A lower bound worked in full for cyclotrisilane (Si₃H₆) with Si1–H1 at 2.9 Å, (4e, 4o)

The model geometry is D3h, with these bond lengths in Å: Si1–Si2, Si1–Si3, Si2–Si3 2.34; Si1–H1, Si1–H2, Si2–H3, Si2–H4, Si3–H5, Si3–H6 1.47. Angle: H1–Si1–Si2 122°. Dihedral: Si3–Si1–Si2–H3 about −111°. From there Si1–H1 is set to 2.9 Å, the pieces moving rigidly. H is the Coulomb Hamiltonian of 4 electrons in the 4 natural orbitals of a ¹A′ CASSCF/6-31G solution, with 22 inner orbitals (13 a′, 9 a″) kept full.

Orbitals (Cs labels; main atomic weights):
1 (a′): σ(Si2–Si3); Si2/Si3 3p 78%, Si2/Si3 3s 15%
2 (a′): σ(Si1–H1); H1 1s 52%, Si1 3p 37%
3 (a′): σ*(Si1–H1); H1 1s 48%, Si1 3p 38%
4 (a″): σ*(Si2–Si3); Si2/Si3 3p 66%, Si2/Si3 3s 28%

With E_pq = Σ_σ a†_pσ a_qσ, and leaving out the constant energy of the nuclei and inner orbitals, H = Σ h_pq E_pq + ½ Σ (pq|rs)(E_pq E_rs − δ_qr E_ps). The integrals below, rounded to whole millihartrees (mEh), define this finite model, whose lower bounds say nothing about the continuum. Those not related to them by permutation symmetry are zero.
h₁₁ = −1129, h₂₂ = −983, h₃₃ = −893, h₄₄ = −720, h₁₂ = 27, h₁₃ = −22, h₂₃ = 1
(11|11) = 396, (22|22) = 362, (33|33) = 364, (44|44) = 381, (11|22) = 154, (11|33) = 164, (11|44) = 375, (22|33) = 357, (22|44) = 145, (33|44) = 155
(12|12) = 6, (13|13) = 7, (14|14) = 87, (23|23) = 147, (24|24) = 2, (34|34) = 2
(11|12) = 15, (11|13) = −15, (11|23) = −44, (12|13) = −6, (12|22) = −19, (12|23) = 5, (12|33) = −19, (12|44) = 17, (13|22) = 19, (13|23) = −7, (13|33) = 20, (13|44) = −17, (14|24) = 9, (14|34) = −10, (22|23) = 73, (23|33) = 65, (23|44) = −40, (24|34) = −2

Enclose its lowest singlet energy E by a trial state and a certificate short enough to check.

Energy bounds are rounded outwards (lower ones down, upper ones up), and floors on eigenvalues and the certificate's constant are rounded down. Gaps come from the printed energies.

The determinant Φ with occupations |2200⟩ has E₀ = 2h₁₁ + 2h₂₂ + (11|11) + (22|22) + 4(11|22) − 2(12|12) = −2862. These orthogonal functions have its spin:
E₃₂²Φ/2, with coupling to Φ (23|23) = 147, lies −2h₂₂ + 2h₃₃ − (22|22) + (33|33) − 4(11|22) + 4(11|33) + 2(12|12) − 2(13|13) = 220 above it
E₄₁²Φ/2, with coupling to Φ (14|14) = 87, lies −2h₁₁ + 2h₄₄ − (11|11) + (44|44) − 4(11|22) + 4(22|44) + 2(12|12) − 2(24|24) = 775 above it
E₃₁²E₄₂²Φ/4, with coupling to Φ 0
On Φ and these, H − E₀ has the lower triangle [0; 147, 220; 87, 0, 775; 0, 87, 147, 997]. The coefficients 1, −0.5, −0.11, 0.06 give E ≤ −2862 − 105.3337/1.2657 ≤ −2945.22. Full CI, which is numerically exact, gives E ≤ −2945.701, so the correlation energy E₀ − E is 83.701 mEh.

On 4 electrons, H is a sum over pairs of K = (h + h′)/3 + v, where h and h′ act on the pair's two electrons and v is their repulsion. A singlet has on average 3 singlet and 3 triplet pairs. Each costs at least K's lowest eigenvalue for its spin (the D condition). The normalized pair 11 has 2×(−1129)/3 + 396 = −356.7, and 12 has (−1129 − 983)/3 + 154 ± 6. Here are K's blocks, as rounded lower triangles, each with a floor on its eigenvalues that was proved by exact elimination.
Singlet 11, 12, 13, 22, 23, 33, 44: [−356.7; 33.9, −544.0; −31.6, −49.7, −503.0; 6.0, −14.1, 7.1, −293.3; −8.5, 16.7, −17.0, 103.7, −121.3; 7.0, −9.9, 17.9, 147.0, 92.4, −231.3; 87.0, 12.7, −14.1, 2.0, −2.8, 2.0, −99.0] ≥ −578.4
Singlet 14, 24, 34: [−154.3; 35.0, −420.7; −34.3, −41.7, −380.7] ≥ −447.5
Triplet 12, 13, 23: [−556.0; −37.7, −517.0; −6.7, −3.0, −415.3] ≥ −579.3
Triplet 14, 24, 34: [−328.3; 17.0, −424.7; −14.3, −37.7, −384.7] ≥ −447.9
So E ≥ −3×578.4 − 3×579.3 = −3473.1, a gap of 630% of the correlation energy.

Holes give the Q condition. The full shell has the Fock elements F₁₁ = −1129 + 396 + 2×154 − 6 + 2×164 − 7 + 2×375 − 87 = 553, F₂₂ = −983 + 362 + 2×154 − 6 + 2×357 − 147 + 2×145 − 2 = 536, F₃₃ = −893 + 364 + 2×164 − 7 + 2×357 − 147 + 2×155 − 2 = 667, F₄₄ = −720 + 381 + 2×375 − 87 + 2×145 − 2 + 2×155 − 2 = 920, F₁₂ = 17, F₁₃ = −8 and F₂₃ = −21, and the energy tr(h + F) = −1049. Its 4 holes have −F for h and the same repulsion, and form 3 singlet and 3 triplet pairs.
Singlet 11, 12, 13, 22, 23, 33, 44: [27.3; 13.2, −203.0; −17.4, −43.0, −235.7; 6.0, −34.9, 7.1, 4.7; −8.5, 26.7, −31.7, 113.1, 103.0; 7.0, −9.9, 32.1, 147.0, 101.8, −80.7; 87.0, 12.7, −14.1, 2.0, −2.8, 2.0, −232.3] ≥ −274.6
Singlet 14, 24, 34: [−29.0; 20.3, −338.3; −24.3, −35.0, −372.0] ≥ −394.3
Triplet 12, 13, 23: [−215.0; −31.0, −249.7; −16.7, −17.7, −191.0] ≥ −274.7
Triplet 14, 24, 34: [−203.0; 2.3, −342.3; −4.3, −31.0, −376.0] ≥ −394.5
So E ≥ −1049 − 3×394.3 − 3×394.5 = −3415.4, a gap of 561%.

Subtracting squares first does better. Let γ_pq = ⟨E_pq⟩ and Γ_pq,rs = Σ_στ ⟨a†_pσ a†_qτ a_sτ a_rσ⟩ = Γ_qp,sr = Γ_rs,pq in a real state, so that ⟨H⟩ = Σ h_pq γ_pq + ½ Σ (pr|qs) Γ_pq,rs. ‖B‖² is ⟨B†B⟩ summed over any spin components, P†_pq = a†_p↑a†_q↓ + a†_q↑a†_p↓ (one term if p = q), and σ_pq = a†_p σ a_q with Pauli's matrices.
s₁ = ‖P†₁₁ + 0.12P†₄₄ + 0.07P†₁₂ − 0.06P†₁₃‖² = 1.0314 − 1.0085γ₁₁ − 0.0049γ₂₂ − 0.0036γ₃₃ − 0.0144γ₄₄ − 0.14γ₁₂ + 0.12γ₁₃ + 0.0084γ₂₃ + 0.5Γ₁₁,₁₁ + 0.0049Γ₁₂,₁₂ + 0.0049Γ₁₂,₂₁ + 0.0036Γ₁₃,₁₃ + 0.0036Γ₁₃,₃₁ + 0.0072Γ₄₄,₄₄ + 0.14Γ₁₁,₁₂ − 0.12Γ₁₁,₁₃ + 0.12Γ₁₁,₄₄ − 0.0084Γ₁₂,₁₃ − 0.0084Γ₁₂,₃₁ + 0.0168Γ₁₂,₄₄ − 0.0144Γ₁₃,₄₄
s₂ = ‖P†₂₂ + 0.51P†₂₃ + 0.5P†₃₃‖² = 1.7702 − 1.2601γ₂₂ − 0.5101γ₃₃ − 1.53γ₂₃ + 0.5Γ₂₂,₂₂ + 0.2601Γ₂₃,₂₃ + 0.2601Γ₂₃,₃₂ + 0.125Γ₃₃,₃₃ + 1.02Γ₂₂,₂₃ + 0.5Γ₂₂,₃₃ + 0.51Γ₂₃,₃₃
s₃ = ‖σ₁₁‖² = 3γ₁₁ − 3Γ₁₁,₁₁
s₄ = ‖P†₁₁ + 0.4P†₂₂ + 0.33P†₃₃‖² = 1.2689 − γ₁₁ − 0.16γ₂₂ − 0.1089γ₃₃ + 0.5Γ₁₁,₁₁ + 0.08Γ₂₂,₂₂ + 0.05445Γ₃₃,₃₃ + 0.4Γ₁₁,₂₂ + 0.33Γ₁₁,₃₃ + 0.132Γ₂₂,₃₃
s₅ = ‖P†₂₃ − 0.41P†₁₃ + 0.36P†₁₂‖² = 2.5954 − 0.2977γ₁₁ − 1.1296γ₂₂ − 1.1681γ₃₃ + 0.82γ₁₂ − 0.72γ₁₃ + 0.2952γ₂₃ + 0.1296Γ₁₂,₁₂ + 0.1296Γ₁₂,₂₁ + 0.1681Γ₁₃,₁₃ + 0.1681Γ₁₃,₃₁ + Γ₂₃,₂₃ + Γ₂₃,₃₂ − 0.2952Γ₁₂,₁₃ + 0.72Γ₁₂,₂₃ − 0.2952Γ₁₂,₃₁ + 0.72Γ₁₂,₃₂ − 0.82Γ₁₃,₂₃ − 0.82Γ₁₃,₃₂
s₆ = ‖P†₁₄‖² = 2 − γ₁₁ − γ₄₄ + Γ₁₄,₁₄ + Γ₁₄,₄₁
s₇ = ‖P†₁₂ − 0.07P†₁₁ + 0.02P†₁₃ + 0.02P†₄₄‖² = 2.0061 − 1.0053γ₁₁ − γ₂₂ − 0.0004γ₃₃ − 0.0004γ₄₄ + 0.14γ₁₂ + 0.0028γ₁₃ − 0.04γ₂₃ + 0.00245Γ₁₁,₁₁ + Γ₁₂,₁₂ + Γ₁₂,₂₁ + 0.0004Γ₁₃,₁₃ + 0.0004Γ₁₃,₃₁ + 0.0002Γ₄₄,₄₄ − 0.14Γ₁₁,₁₂ − 0.0028Γ₁₁,₁₃ − 0.0014Γ₁₁,₄₄ + 0.04Γ₁₂,₁₃ + 0.04Γ₁₂,₃₁ + 0.04Γ₁₂,₄₄ + 0.0008Γ₁₃,₄₄
s₈ = ‖P†₁₃ + 0.6P†₂₂‖² = 2.36 − γ₁₁ − 0.36γ₂₂ − γ₃₃ + Γ₁₃,₁₃ + Γ₁₃,₃₁ + 0.18Γ₂₂,₂₂ + 1.2Γ₁₃,₂₂

In ⟨H⟩ − 437s₁ − 154.6s₂ − 28.4s₃ − 9s₄ − 28s₅ − 85.7s₆ − 2s₇ − 2.6s₈, these coefficients change:
constant: −1.0314×437 − 1.7702×154.6 − 1.2689×9 − 2.5954×28 − 2×85.7 − 2.0061×2 − 2.36×2.6 ≥ −990.04
γ₁₁: −1129 + 1.0085×437 − 3×28.4 + 9 + 0.2977×28 + 85.7 + 1.0053×2 + 2.6 ≈ −665.84
γ₂₂: −983 + 0.0049×437 + 1.2601×154.6 + 0.16×9 + 1.1296×28 + 2 + 0.36×2.6 ≈ −750.04
γ₃₃: −893 + 0.0036×437 + 0.5101×154.6 + 0.1089×9 + 1.1681×28 + 0.0004×2 + 2.6 ≈ −776.28
γ₄₄: −720 + 0.0144×437 + 85.7 + 0.0004×2 ≈ −628.01
γ₁₂: 54 + 0.14×437 − 0.82×28 − 0.14×2 = 91.94
γ₁₃: −44 − 0.12×437 + 0.72×28 − 0.0028×2 ≈ −76.29
γ₂₃: 2 − 0.0084×437 + 1.53×154.6 − 0.2952×28 + 0.04×2 ≈ 226.68
Γ₁₁,₁₁: 198 − 0.5×437 + 3×28.4 − 0.5×9 − 0.00245×2 ≈ 60.2
Γ₁₂,₁₂: 154 − 0.0049×437 − 0.1296×28 − 2 ≈ 146.23
Γ₁₂,₂₁: 6 − 0.0049×437 − 0.1296×28 − 2 ≈ −1.77
Γ₁₃,₁₃: 164 − 0.0036×437 − 0.1681×28 − 0.0004×2 − 2.6 ≈ 155.12
Γ₁₃,₃₁: 7 − 0.0036×437 − 0.1681×28 − 0.0004×2 − 2.6 ≈ −1.88
Γ₁₄,₁₄: 375 − 85.7 = 289.3
Γ₁₄,₄₁: 87 − 85.7 = 1.3
Γ₂₂,₂₂: 181 − 0.5×154.6 − 0.08×9 − 0.18×2.6 ≈ 102.51
Γ₂₃,₂₃: 357 − 0.2601×154.6 − 28 ≈ 288.79
Γ₂₃,₃₂: 147 − 0.2601×154.6 − 28 ≈ 78.79
Γ₃₃,₃₃: 182 − 0.125×154.6 − 0.05445×9 ≈ 162.18
Γ₄₄,₄₄: 190.5 − 0.0072×437 − 0.0002×2 ≈ 187.35
Γ₁₁,₁₂: 30 − 0.14×437 + 0.14×2 = −30.9
Γ₁₁,₁₃: −30 + 0.12×437 + 0.0028×2 ≈ 22.45
Γ₁₁,₂₂: 6 − 0.4×9 = 2.4
Γ₁₁,₃₃: 7 − 0.33×9 = 4.03
Γ₁₁,₄₄: 87 − 0.12×437 + 0.0014×2 ≈ 34.56
Γ₁₂,₁₃: −88 + 0.0084×437 + 0.2952×28 − 0.04×2 ≈ −76.14
Γ₁₂,₂₃: 10 − 0.72×28 = −10.16
Γ₁₂,₃₁: −12 + 0.0084×437 + 0.2952×28 − 0.04×2 ≈ −0.14
Γ₁₂,₃₂: 38 − 0.72×28 = 17.84
Γ₁₂,₄₄: 18 − 0.0168×437 − 0.04×2 ≈ 10.58
Γ₁₃,₂₂: 10 − 1.2×2.6 = 6.88
Γ₁₃,₂₃: −38 + 0.82×28 = −15.04
Γ₁₃,₃₂: −14 + 0.82×28 = 8.96
Γ₁₃,₄₄: −20 + 0.0144×437 − 0.0008×2 ≈ −13.71
Γ₂₂,₂₃: 146 − 1.02×154.6 ≈ −11.69
Γ₂₂,₃₃: 147 − 0.5×154.6 − 0.132×9 ≈ 68.51
Γ₂₃,₃₃: 130 − 0.51×154.6 ≈ 51.15
Sharing each, unrounded, among its equal moments gives new integrals, and a new K.
Singlet 11, 12, 13, 22, 23, 33, 44: [−323.50; −0.18, −327.50; −2.11, −0.36, −327.47; 2.40, −5.20, 4.86, −295.00; −8.49, −8.87, 12.28, 45.16, −141.20; 4.03, −9.90, 10.30, 68.51, 89.60, −193.15; 34.56, 7.48, −9.69, 2.00, −2.83, 2.00, −43.96] ≥ −329.60
Singlet 14, 24, 34: [−140.68; 41.32, −312.35; −39.71, −4.22, −311.09] ≥ −325.39
Triplet 12, 13, 23: [−323.96; −0.22, −323.71; −1.29, 3.32, −298.77] ≥ −324.17
Triplet 14, 24, 34: [−143.28; 23.32, −316.35; −19.71, −0.22, −315.09] ≥ −320.95
So E ≥ −990.04 − 3×329.60 − 3×324.17 = −2951.35, a gap of 6.7%, and with the short trial state −2951.35 ≤ E ≤ −2945.22.

What each square buys, with the weights optimized afresh each time:
square | E ≥ with those up to it | E ≥ with all but it
s₁ | −3167 | −3092.4
s₂ | −3101.4 | −3094.5
s₃ | −2981.3 | −2984.6
s₄ | −2976.0 | −2954.4
s₅ | −2971.7 | −2970.0
s₆ | −2952.5 | −2971.7
s₇ | −2952.0 | −2952.3
s₈ | −2951.1 | −2952.0

A semidefinite program over all squares of aa, a†a† and a†a (DQG) certifies −2945.763 (a gap of 0.074%, in 0.06 s). Adding T1 and T2′, the sums of two squares of cubic operators whose three-electron terms cancel, gives −2945.702 (exact but for rounding).